The head of the 1 ← 0 band of ⁹Be²⁷Al⁻

For the ³Σ⁻ state of ⁹Be²⁷Al⁻, with electron spin ignored, let ρ = r/(2.321 Å) > 0 be the scaled bond length and z = 1 − 1/ρ. At rotational quantum number J, in cm⁻¹,

H_J = 0.4632(−d²/dρ² + J(J + 1)/ρ²) + V, V = 110100z² − 109000z³ − 205000z⁴ − 96000z⁵ + 1400000z⁶.

The constant B = 0.4632 belongs to the reduced mass 6.7557 u. V was fitted to CCSD(T)/def2-TZVPPD energies from 1.96 to 3.01 Å (rms error 3 cm⁻¹ about its unrounded minimum) and made to keep a single well outside that range; the rounded numbers define H_J.

Its eigenvalues are E(v, J), v = 0, 1, …. The R branch has lines R(J) = E(1, J + 1) − E(0, J). Find a J at which they stop rising and turn back, and prove it. All claims are about this model, not about experiment.

Bounds, including derived ones, are rounded outwards (lower ones down, upper ones up). Widths come from the rounded bounds, not all of which are printed.

An uncertified grid solution has rotational constants B₀ = 0.460335 and B₁ = 0.454503. With m = J + 1 the lines are then near 441.82 + 0.914838m − 0.005832m², highest at J ≈ 77.4. The centrifugal term −4Dm³, with D = 0.4632²/110100 = 1.95×10⁻⁶, moves this to 67.9, and the grid's own lines peak at J = 65. A proof needs opposite signs for

R(65) − R(64) = E(1, 66) − E(1, 65) − E(0, 65) + E(0, 64),
R(66) − R(65) = E(1, 67) − E(1, 66) − E(0, 66) + E(0, 65).

Upper bounds alone decide neither. Sharp lower bounds up to v = 1 need a rough one on v = 2. Sturm's theorem gives V ≥ 59000(z + 0.013)² − 22 on z < 1. This Kratzer potential has the exact levels 59000·1.013²·(1 − g/n²) − 22, with g = 59000/0.4632 = 127374.784 and n = v + ½ + √(g + (J + ½)²). Hence E(2, 64) ≥ 2692.9 (n = 365.177590), E(2, 65) ≥ 2749.6 (n = 365.356768), E(2, 66) ≥ 2807 (n = 365.538612) and E(2, 67) ≥ 2865.3 (n = 365.723119).

At J = 66, the 2 functions ρ^(469.5 + k) exp(−457ρ), k = 0, 1, have Ritz values θ = 2221.61, 2637.09, rounded up. The residuals (H − θᵢ)φᵢ of the Ritz vectors have the Gram matrix

G ≈ [105.1, −37.68; −37.68, 393.8].

The distances to 2807 are d = 585.4, 169.9. Lehmann's lower bounds are the eigenvalues of the matrix form of Temple's formula,

θᵢδᵢⱼ − Gᵢⱼ/√(dᵢdⱼ) ≈ [2221.42, 0.12; 0.12, 2634.76],

namely E(0, 66) ≥ 2221.42 and E(1, 66) ≥ 2634.76.

The table's first two rows take their upper bounds from ρ^469.5 to ρ^470.5, times exp(−457ρ), and each later row adds one power at either end. Widths of enclosures are relative to 2B = 0.9264, the spacing of lines near the band's origin. Bounds that are not printed are kept to 7 decimals. Lehmann's times leave out optimizing the Kratzer potential and the exponents.

lower bounds | width of E(0, 66) | width of E(1, 66) | R(65) − R(64) | R(66) − R(65) | time
Kratzer | 5540% | 15900% | [−199, 199] | [−199, 199] | 200 ms
Lehmann, 2 functions | 21% | 252% | [−2.6, 2.6] | [−2.7, 2.6] | 20 ms
Lehmann, 4 functions | 0.085% | 240% | [−2.3, 2.3] | [−2.3, 2.3] | 20 ms
Lehmann, 6 functions | 0.019% | 0.44% | [−0.0036, 0.0051] | [−0.0210, −0.0121] | 30 ms
Lehmann, 8 functions | 5.4×10⁻⁵% | 0.067% | [0.0001, 0.0013] | [−0.0172, −0.0158] | 30 ms
Lehmann, 10 functions | 2.2×10⁻⁵% | 0.00076% | [0.000729, 0.000743] | [−0.016485, −0.016468] | 40 ms
Lehmann, 12 functions | 1.1×10⁻⁵% | 3.2×10⁻⁵% | [0.0007359, 0.0007367] | [−0.0164766, −0.0164757] | 50 ms

Both signs are first decided with 8 functions. The last row gives

J | E(0, J) | E(1, J + 1) | R(J)
64 | [2105.3441334, 2105.3441335] | [2579.0807038, 2579.0807041] | [473.7365703, 473.7365707]
65 | [2163.0223305, 2163.0223306] | [2636.7596372, 2636.7596375] | [473.7373066, 473.7373070]
66 | [2221.5194375, 2221.5194376] | [2695.2402680, 2695.2402684] | [473.7208304, 473.7208309]

So the R branch of ⁹Be²⁷Al⁻ turns back at J = 65, about 31.9 cm⁻¹ above the band's origin. The rigid estimate 77.4 is 12 lines too late, and the corrected one, 67.9, is 3 lines too late.

Gaps and ratios use the printed bounds unless stated. Intermediate decimals and uncertified values are each rounded from full precision.